Two-dimensional H₂⁺ at a bond length of 0.6 in a trap: a lower bound from the local energy, built term by term

An electron moves in the xz plane around two fixed nuclei on the z axis: A, of charge 1, at z = −0.3, and B, of charge 1, at z = 0.3. Its distances are a from A, b from B and r from the origin. A harmonic trap of frequency 1 is centred on the origin. E is the ground-state energy. In atomic units, without the constant Coulomb energy between A and B,
  H = −∇²/2 + V, with V = −1/a − 1/b + r²/2.
A large variational calculation gives E ≈ −4.34315 (computed). The task is to prove a lower bound without a basis set.

Use the elliptic coordinates λ = 5(a + b)/3 and μ = 5(a − b)/3, and let p = λ² − μ², so that λ ≥ 1, −1 ≤ μ ≤ 1 and V = 9(−1 + λ² + μ²)/200 − 20λ/(3p). The lowest state is unique and has no nodes, so it is a function of λ and μ that is even in μ. With Δ = ∇²,
  |∇λ|² = 100(λ² − 1)/(9p), |∇μ|² = 100(1 − μ²)/(9p), ∇λ·∇μ = 0, Δλ = 100λ/(9p), Δμ = −100μ/(9p).

The local energy of φ = exp(−S) is
  W = Hφ/φ = V + ΔS/2 − |∇S|²/2.
For any state ψ of this form, integration by parts gives ⟨ψ|H − W|ψ⟩ = ∫|∇ψ − ψ∇φ/φ|²/2 ≥ 0, so E ≥ inf W (Barta's inequality). Here S must be finite inside the region. It may have cusps, but no kink across a line, which would add a delta function to W. W is concave in the coefficients of S, so optimizing them is a convex problem with one constraint for each configuration, and only a few constraints are active. Adding a multiple of f to S changes W at the rate Δf/2 − ∇S·∇f. It can raise the best bound by at most its coefficient times the sum of these rates, weighted by the active constraints' Lagrange multipliers. Limits are for ε → 0⁺. Where W diverges, the constraint is that its leading coefficient is not negative, and the rates are those of that coefficient. The rates use the printed coefficients. Multipliers and optimized values are only computed. The multipliers add up to 1, apart from those where W diverges, and negligible ones are left out. “Proved” means that W ≥ the bound, with its denominators cleared, was verified rigorously for all configurations by Bernstein subdivision. Proved bounds are rounded down, and the gaps and their percentages come from the bounds and E as printed.

Start with S = αλ, for which
  W = −50α²(λ² − 1)/(9p) + 9(−1 + λ² + μ²)/200 + 10(5α − 6)λ/(9p).
With α = 1.2, E ≥ −8 is proved, which leaves a gap of 3.7 to the computed E.
At the optimum, the active constraint is:
  (1) λ = 1.23, μ = 1 (on the axis, 0.069 from B): multiplier 1
Constraint (1) lies on μ = 1, where
  W = −50α²/9 + 9λ²/200 + 10(5α − 6)λ/(9(λ² − 1)).

Each new term comes from a scan of simple ones, with constants sized from the variational wave function. Every candidate in turn is added, with all the coefficients roughly optimized, and one is picked by how much of the gap it closes, with a penalty for a long Δf. The other candidates shown are sampled afterwards, favouring those that gain, but leaving out any that beat it or nearly tie. Pairs of the candidates shown are tried too, though some may be skipped. A pair is kept only if it looks clearly better than those tried that include the term picked and have no tiny coefficient. The search also tries dropping a term that it added earlier, or changing any constant in it. These tries are reported only when they are adopted.

Round 1. About 45 candidates are tried for a term βf, including these:
  f = μ², Δf = 200(1 − 2μ²)/(9p).
  f = ln(1 + μ²), Δf = (200(1 − 2μ²)/(1 + μ²) + 400(μ⁴ − μ²)/(1 + μ²)²)/(9p).
  f = μ⁴/λ, Δf = 100(12μ²/λ − 2μ⁴/λ³ − 15μ⁴/λ)/(9p).
  f = ln(4 + μ) + ln(4 − μ), Δf = 200(31μ² − 16)/(9(λ² − μ²)(μ² − 16)²).
  f = ln(5 + λ²μ²), Δf = −200(λ²μ² − 5)/(9(5 + λ²μ²)²).
  f = λ², Δf = 200(2λ² − 1)/(9p).
With all the coefficients optimized again:
  f | rate at (1) | best β | bound
  μ² | −22 | −0.20 | −4.6
  ln(1 + μ²) | −11 | −0.31 | −5.1
  μ⁴/λ | −29 | −0.11 | −5.9
  ln(4 + μ) + ln(4 − μ) | 1.4 | 3.0 | −4.7
  ln(5 + λ²μ²) | −4.1 | −0.18 | −7.3
  λ² | 11 | 0.0059 | −7.9
Keep μ², so that S = αλ + βμ².
With β = −0.2 and α = 0.85, E ≥ −4.6 is proved, which leaves a gap of 0.26.
At the optimum, the active constraint is:
  (1) λ = 1.34, μ = 0.77 (0.17 from B): multiplier 1

Round 2. About 40 candidates are tried for a term γf, including these:
  f = μ⁴/λ.
  f = ln(10 + λ² − μ²), Δf = (400(λ² − μ² − λ⁴ + μ⁴)/(10 + λ² − μ²)² − 400(1 − λ² − μ²)/(10 + λ² − μ²))/(9p).
  f = ln(λ² + μ²), Δf = 400/(9(λ² + μ²)²).
  f = λμ⁴, Δf = 100λ(4μ² − 5μ⁴)/(3p).
  f = λ².
  f = ln(5 + λ), Δf = (100λ/(5 + λ) − 100(λ² − 1)/(5 + λ)²)/(9p).
  f = ln(λ), Δf = 100/(9λ²p).
With all the coefficients optimized again:
  f | rate at (1) | best γ | bound
  μ⁴/λ | 7.8 | 0.012 | −4.512
  ln(10 + λ² − μ²) | 0.39 | 0.30 | −4.478
  ln(λ² + μ²) | −2.4 | −0.032 | −4.527
  λμ⁴ | 12 | 0.0069 | −4.520
  λ² | 7.2 | 0.021 | −4.442
  ln(5 + λ) | −0.10 | −1.8 | −4.434
  ln(λ) | −2.1 | −0.069 | −4.480
Keep ln(5 + λ), so that S = αλ + βμ² + γ ln(5 + λ).
With γ = −1.8, β = −0.19 and α = 1.138, E ≥ −4.439 is proved, which leaves a gap of 0.096.
At the optimum, the active constraints are:
  (1) λ = 2.14, μ = 0.77 (0.41 from B): multiplier 0.53
  (2) λ = 1.1, μ = 0.77 (0.099 from B): multiplier 0.47

Round 3. About 40 candidates are tried for a term δf, including these:
  f = μ⁴, Δf = 400(3μ² − 4μ⁴)/(9p).
  f = 1/λ², Δf = 200(2/λ² − 3/λ⁴)/(9p).
  f = μ²/λ², Δf = 200(1/λ² − 3μ²/λ⁴)/(9p).
  f = λ².
With all the coefficients optimized again:
  f | rates at (1), (2) | weighted sum | best δ | bound
  μ⁴ | 2.7, 17 | 9.4 | 0.0090 | −4.355
  1/λ² | 2.6, −2.3 | 0.30 | no gain (meaning under about 1% of what is left to gain)
  μ²/λ² | 1.55, −1.42 | 0.15 | no gain
  λ² | −15.1, 18.6 | 0.74 | 0.0074 | −4.432
Keep μ⁴, so that S = αλ + βμ² + γ ln(5 + λ) + δμ⁴.
With δ = 0.009, γ = −1.83, β = −0.2045 and α = 1.1323, E ≥ −4.355 is proved, which leaves a gap of 0.012.
At the optimum, the active constraints are:
  (1) λ = 2.18, μ = 0.54 (0.49 from B): multiplier 0.5497
  (2) λ = 1.1, μ = 0.54 (0.17 from B): multiplier 0.38
  (3) λ = 1.1, μ = 1 (on the axis, 0.030 from B): multiplier 0.07
  (4) λ = 2.2, μ = 1 (on the axis, 0.36 from B): multiplier 0.0003

Round 4. About 35 candidates are tried for a term ηf, including these:
  f = μ²/λ, Δf = 100(2/λ − 2μ²/λ³ − 3μ²/λ)/(9p).
  f = μ⁶, Δf = 200(5μ⁴ − 6μ⁶)/(3p).
  f = μ⁴/λ.
  f = μ²/(1 + μ²), Δf = (200(1 − 2μ²)/(1 + μ²) + 200(6μ⁴ − 5μ²)/(1 + μ²)² + 800(μ⁴ − μ⁶)/(1 + μ²)³)/(9p).
One more from the sample is left out, because its weighted sum of rates is unreliable.
With all the coefficients optimized again:
  f | rates at (1), (2), (3), (4) | weighted sum | best η | bound
  μ²/λ | 1.3, 5.9, −56, 1.1 | −0.96 | no gain
  μ⁶ | 2.2, 11, −160, −8.7 | −5.8 | −0.00078 | −4.3509
  μ⁴/λ | 1.51, 12.7, −104, −0.229 | −1.6 | no gain
  μ²/(1 + μ²) | −0.087, −0.42, −13, −0.72 | −1.1 | −0.0033 | −4.3518
Keep μ⁶, so that S = αλ + βμ² + γ ln(5 + λ) + δμ⁴ + ημ⁶.
With η = −0.0008, δ = 0.0102, γ = −1.83, β = −0.2048 and α = 1.1318, E ≥ −4.3514 is proved, which leaves a gap of 0.0083.
At the optimum, the active constraints are:
  (1) λ = 2.18, μ = 0.93 (0.38 from B): multiplier 0.477
  (2) λ = 1.1, μ = 0.41 (0.21 from B): multiplier 0.4
  (3) λ = 1.1, μ = 0.93 (0.051 from B): multiplier 0.12
  (4) λ = 2.2, μ = 0.4 (0.54 from B): multiplier 0.003

Round 5. About 30 candidates are tried for a term ζf, including these:
  f = λ².
  f = ln(λ).
  f = 1/(0.5 + λ + μ) + 1/(0.5 + λ − μ), Δf = (100(μ − λ)/(0.5 + λ + μ)² + 200(λ² − μ²)/(0.5 + λ + μ)³ − 100(λ + μ)/(0.5 + λ − μ)² + 200(λ² − μ²)/(0.5 + λ − μ)³)/(9p).
  f = λ/(2 + λ), Δf = (100λ/(2 + λ) + 100(2 − 3λ²)/(2 + λ)² + 200(λ³ − λ)/(2 + λ)³)/(9p).
  f = ln(0.2 + μ²), Δf = (200(1 − 2μ²)/(0.2 + μ²) + 400(μ⁴ − μ²)/(0.2 + μ²)²)/(9p).
  f = ln(λ² + μ²).
  f = μ²/(0.5 + μ²), Δf = (200(1 − 2μ²)/(0.5 + μ²) + 200(6μ⁴ − 5μ²)/(0.5 + μ²)² + 800(μ⁴ − μ⁶)/(0.5 + μ²)³)/(9p).
With all the coefficients optimized again:
  f | rates at (1), (2), (3), (4) | weighted sum | best ζ | bound
  λ² | −16.7, 11.0, 33.3, −14.6 | 0.39 | 0.0069 | −4.3492
  ln(λ) | −4.0, 2.7, 8.2, −3.4 | 0.15 | no gain
  1/(0.5 + λ + μ) + 1/(0.5 + λ − μ) | 4.5, 3.8, −19, 2.9 | 1.4 | no gain
  λ/(2 + λ) | −1.01, 0.683, 2.06, −0.857 | 0.036 | 0.043 | −4.3505
  ln(0.2 + μ²) | −2.3, 0.48, −26, 0.28 | −4.0 | −0.000032 | −4.3508
  ln(λ² + μ²) | −6.6, 9.6, 0.57, −6.1 | 0.74 | no gain
  μ²/(0.5 + μ²) | −0.75, −0.73, −8.5, −0.071 | −1.7 | −0.000085 | −4.3508
Keep λ², so that S = αλ + βμ² + γ ln(5 + λ) + δμ⁴ + ημ⁶ + ζλ².
With ζ = 0.007, η = −0.0008, δ = 0.0102, γ = −1.29, β = −0.20474 and α = 1.0284, E ≥ −4.3494 is proved, which leaves a gap of 0.0063.

In all, S = 1.0284λ − 0.20474μ² − 1.29 ln(5 + λ) + 0.0102μ⁴ − 0.0008μ⁶ + 0.007λ²
gives E ≥ −4.3494. The gap is 0.17% of the first one. Optimized, all the terms give −4.3492, and leaving out one that was added earlier would give:
  without μ²: −5.01
  without ln(5 + λ): −4.3599
  without μ⁴: −4.378
  without μ⁶: −4.3531